Barta bounds for the 2pσ level of NC¹²⁺ at R = 0.5

An electron in ℝ³ has H = −½Δ − 7/r_A − 6/r_B in atomic units, with A and B fixed 0.5 apart. With ξ = (r_A+r_B)/0.5 and η = (r_B−r_A)/0.5, 2pσ is f(ξ)g(η), where f has no node and g has one node. We enclose its energy E without any integral.

Bounds are rounded outwards (lower ones down, upper ones up). Gaps come from the printed bounds.

For E = −8p², 2r_Ar_B(H−E) acts on fg as the sum of
X = −(ξ²−1)∂² − 2ξ∂ + p²(ξ²−1) − 6.5ξ and Y = −(1−η²)∂² + 2η∂ + p²(1−η²) − 0.5η.
X's lowest eigenvalue α and Y's second β grow with p and cancel at 2pσ, so α + β ≥ 0 at some p proves E ≥ −8p². Barta's inequality, applied between the nodes, keeps them within the ranges of Xf/f and Yg/g for trial functions with the right numbers of nodes. These ratios have poles unless Xf and Yg vanish at the nodes.

From below, take p = 1.92, t = (ξ−1)/(ξ+1) in [0,1), and f = (ξ+1)^(0.7) e^(−1.92ξ)h(t). Then Xf/f has the term (3.84×1.7 − 6.5)ξ ≥ 0.028, and the rest is −3.388 − 0.49t − [t(1−t)²h″ + (1 − 8.28t − 0.4t²)h′]/h. Put h = exp(∫v dt) with v = 0.06. That makes the rest
−3.448 + 0.0032t + 0.0312t² − 0.0036t³,
which runs from −3.4480 at t = 0 to −3.4172 at 1. Adding the ξ term's 0.028, α ≥ −3.420.
Put g = (η−0.19)exp(∫v dη) with v = ℓ + (η−0.19)(0.71 − 0.01η), where ℓ ≈ 0.1971 has the least degree that makes Yg vanish at 0.19. Then Yg/g = 3.6864 − 0.5η − 3.6864η² − (1−η²)(0.7158 + 0.0686η + 0.5056η² − 0.0142η³ + 0.0001η⁴) + 2η(0.0622 + 0.7119η − 0.01η²) − (−0.6549 − 0.4142η − 1.42η² + 0.02η³), the last bracket coming from differentiating the factor (η−0.19). That is
3.6255 − 0.0299η − 0.6324η² + 0.0428η³ + 0.5055η⁴ − 0.0142η⁵ + 0.0001η⁶,
whose turning and end values are 3.5000 at η = −1, 3.4345 at −0.80, 3.6259 at −0.02, 3.4208 at 0.78 and 3.4974 at 1. So β ≥ 3.420, α + β ≥ 0, and E ≥ −8(1.92)² ≥ −29.50. Here and below, coefficients are shown rounded, but each step and value uses the exact ones.

From above, take p = 1.88, and f = (ξ+1)^(0.72) e^(−1.88ξ)h(t). Then Xf/f has the term (3.76×1.72 − 6.5)ξ ≤ −0.0328, and the rest is −3.427 − 0.518t − [t(1−t)²h″ + (1 − 8.08t − 0.44t²)h′]/h. Put h = exp(∫v dt) with v = 0.06. That makes the rest
−3.487 − 0.037t + 0.034t² − 0.004t³,
whose turning and end values are −3.487 at t = 0, −3.498 at 0.61 and −3.494 at 1. Adding the ξ term's −0.0328, α ≤ −3.52.
Put g = (η−0.17)exp(∫v dη) with v = ℓ + (η−0.17)(0.72 + 0.03η), where ℓ ≈ 0.175 has the least degree that makes Yg vanish at 0.17. Then Yg/g = 3.534 − 0.5η − 3.534η² − (1−η²)(0.718 + 0.135η + 0.514η² + 0.043η³ + 0.0009η⁴) + 2η(0.053 + 0.715η + 0.03η²) − (−0.620 − 0.290η − 1.44η² − 0.06η³)
= 3.436 − 0.240η − 0.461η² + 0.212η³ + 0.513η⁴ + 0.043η⁵ + 0.0009η⁶,
whose turning and end values are 3.474 at η = −1, 3.419 at −0.76, 3.466 at −0.25, 3.240 at 0.64 and 3.505 at 1. So β ≤ 3.51, α + β ≤ −0.01, and E ≤ −8(1.88)² ≤ −28.27.

At p = 1.92, α's floor −3.420 becomes −3.85 without the coefficient 0.06. At p = 1.92, β's floor 3.420 becomes 3.27 with the node 0.19 at 0.14, 3.35 with the node 0.19 at 0.24, 1.81 without the coefficient 0.71 and 3.413 without the coefficient −0.01. Without (ξ+1)^(0.7), Xf/f would fall like −2.66ξ and give no bound.

Tuning p, the nodes and the polynomials in the two exponents, of the listed degrees in t and η, gives these bounds on E. It starts from a fit to the finite-difference results below. The slack is how far the floors lie under α and β at the true p.
degrees | lower | upper | gap/(−E) | slack under α, β | time
0, 1 | −48.1 | −19.4 | 99% | 0.4, 1 | 50 ms
0, 2 | −31.9 | −28.1 | 13% | 0.4, 0.04 | 50 ms
1, 3 | −29.36 | −28.62 | 2.5% | 0.0003, 0.04 | 90 ms
1, 4 | −29.128 | −29.075 | 0.18% | 0.0003, 0.002 | 80 ms
2, 5 | −29.125 | −29.095 | 0.10% | 2×10⁻⁵, 0.002 | 90 ms
3, 7 | −29.1100 | −29.1084 | 0.0055% | <10⁻⁶, 0.0001 | 0.1 s
4, 9 | −29.109256 | −29.109182 | 0.00025% | <10⁻⁶, 6×10⁻⁶ | 0.2 s

Finite differences, uncertified, give E ≈ −29.1092 and α = −β ≈ −3.449, with g vanishing at η ≈ 0.194.